First stop band for sound in a laminate of three layers

Longitudinal waves cross an infinite laminate of period 1, obeying −(p u′)′ = λ w u with λ = (2πν)². Its layers have thicknesses d = 0.7, 0.2 and 0.1, moduli p = 2, 10 and 50, and densities w = 8, 2 and 2. Bound the frequencies ν₁ and ν₂ at the edges of the first gap.

Bounds are rounded outwards (lower ones down, upper ones up). Percentages come from the printed numbers, and those after “at least” are rounded down.

The edges are the two lowest antiperiodic eigenvalues λⱼ = 1/xⱼ, and by Hadamard's theorem the period's transfer matrix has (2 + tr T)/4 = Π(1 − λxⱼ). A layer with r = d/p, m = wd and φ² = λrm multiplies (u, pu′) by [[cos φ, r sin φ/φ], [−λm sin φ/φ, cos φ]]. The running product T is a power series with exact rational coefficients, shown here cut short and rounded:

through layer | r | m | T₁₁ | T₁₂ | T₂₁ | T₂₂
1 | 0.35 | 5.6 | 1 − 0.98λ + 0.16007λ² | 0.35 − 0.11433λ | −5.6λ + 1.8293λ² | 1 − 0.98λ + 0.16007λ²
2 | 0.02 | 0.4 | 1 − 1.096λ + 0.20073λ² | 0.37 − 0.13536λ | −6λ + 2.2443λ² | 1 − 1.124λ + 0.20991λ²
3 | 0.002 | 0.2 | 1 − 1.1082λ + 0.20543λ² | 0.372 − 0.13768λ | −6.2λ + 2.4647λ² | 1 − 1.1982λ + 0.23721λ²

The full, unrounded product has
(2 + tr T)/4 ≈ 1 − 0.5766 λ + 0.11066124 λ² − 0.0084857586 λ³ + 0.00034828607 λ⁴ − 8.8882586×10⁻⁶ λ⁵ + …

The xⱼ are the Green's operator's eigenvalues, all positive, and Newton's identities give its traces sₙ = Σ xⱼⁿ:
s₁ = Σr Σm/4 = 0.372×6.2/4 = 0.5766
s₂ ≈ 0.5766 s₁ − 0.11066124 × 2 ≈ 0.11114508
s₃ ≈ 0.5766 s₂ − 0.11066124 s₁ + 0.0084857586 × 3 ≈ 0.025736258
s₄ ≈ 0.5766 s₃ − 0.11066124 s₂ + 0.0084857586 s₁ − 0.00034828607 × 4 ≈ 0.0060398181
s₅ ≈ 0.5766 s₄ − 0.11066124 s₃ + 0.0084857586 s₂ − 0.00034828607 s₁ + 8.8882586×10⁻⁶ × 5 ≈ 0.0014213228

Since x₁ ≤ s₁, ν₁ ≥ 0.209 (Lyapunov, Krein). The ratio sₙ/sₙ₋₁ bounds x₁ from below, being a weighted mean of the xⱼ. Likewise the roots of (s₃ − xs₂)(s₅ − xs₄) = (s₄ − xs₃)² are Ritz values, and bound x₁ and x₂ from below. From these s₂ to s₅, x² − 0.2830437x + 0.01119859 ≈ 0, so x₁ ≥ 0.23548 and x₂ ≥ 0.0475. Each leaves less of s₅ for the other: x₁⁵ + x₂⁵ ≤ s₅, with x₂ ≤ x₁, gives x₁ ≤ 0.26948 and x₂ ≤ 0.234. The exact traces confirm all four. Without rounding, in terms of ν = 1/(2π√x), and ending at other traces, against a true gap of about 0.013317 (uncertified, from the roots of 2 + tr T):

last trace | ν₁ | ν₂ | share of the gap proved
1 | ≥ 0.209 | ≥ 0.296 | none
2 | [0.275, 0.363] | ≥ 0.327 | none
3 | [0.292, 0.331] | ≥ 0.328 | none
4 | [0.301, 0.329] | [0.329, 1.287] | none
5 | [0.306, 0.328] | [0.329, 0.730] | 7.51%
6 | [0.310, 0.328] | [0.329, 0.419] | 7.51%
7 | [0.3190, 0.3252] | [0.332, 0.345] | 51.1%
8 | [0.32225, 0.32309] | [0.3351, 0.3369] | 90.2%
9 | [0.322622, 0.322715] | [0.33588, 0.33609] | 98.9%

Nine traces take 19 ms and forbid 0.322715 < ν < 0.33588, a band 4.0% as wide as its central frequency. By their upper bounds, the two edges supply at least 42% and 38% of s₁, and 55% and 43% of s₃. The travel time is Σ√(rm) ≈ 1.40 + 0.0894 + 0.0200, so Bragg's condition gives ν ≈ 0.331, inside the gap.